A Coulomb centre in an anisotropic trap

A particle in three dimensions has H = p₁² + (4/9)p₂² + 4p₃² − 2/r + 4y² + 4z², with ħ = 1 and momenta p₁, p₂, p₃ along x, y, z. Enclose its lowest energy E₀.

Bounds are rounded outwards (lower ones down, upper ones up). Gaps and percentages come from the rounded numbers as printed.

Split the coefficient of pᵢ² as sᵢ² + tᵢ². Expanding Σ‖(sᵢ∂ᵢ + κxᵢ/r)ψ‖² ≥ 0 gives Σsᵢ²pᵢ² ≥ (κ/r)Σsᵢ(1 − xᵢ²/r²) − κ², and the last sum is at least that of the two smallest sᵢ, so κ can be set to cancel the Coulomb term. The rest of each kinetic term goes to the trap, as t²p² + w²x² ≥ tw.

All of the kinetic energy: s = (1, 2/3, 2) needs κ = 2/(2/3 + 1) = 6/5, so E₀ ≥ −36/25 = −1.44.

One share for all axes: s = (4/5, 8/15, 8/5) leaves t = (3/5, 2/5, 6/5), and needs κ = 2/(8/15 + 4/5) = 3/2, so E₀ ≥ −9/4 + 4/5 + 12/5 = 19/20 = 0.95.

A share for each axis: s = (1, 8/15, 6/5) leaves t = (0, 2/5, 8/5), and needs κ = 2/(8/15 + 1) = 30/23, so E₀ ≥ −900/529 + 4/5 + 16/5 = 1216/529 > 2.29.

A radial state sees the averages over the axes, (49/27)(−∇² + V) with V = 72r²/49 − 54/(49r); call the bracket's lowest level ε. The state ψ = e^(−a²r²/2) has ⟨rⁿ⁺²⟩/⟨rⁿ⟩ = (n + 3)/(2a²) and ⟨r⟩ = 2/(√π·a), and kinetic energy 3a²/2. So ⟨−∇² + V⟩ = 3a²/2 + 108/(49a²) − 108a/(49√π), which has a minimum near a = 1.22, and a = 5/4 gives ε ≤ 75/32 + 1728/1225 − 135/(49√π) < 2.20. Hence, from the unrounded value, E₀ ≤ (49/27)ε ≤ 49057/7200 − 5/√π < 4.00.

So 2.29 ≤ E₀ ≤ 4.00, a gap of 45% of the kinetic energy (3.77). Numerically (uncertified) E₀ ≈ 3.014. On the same scale the lower bounds −1.44, 0.95 and 2.29 miss it by 118%, 55% and 19%, and the upper by 26%.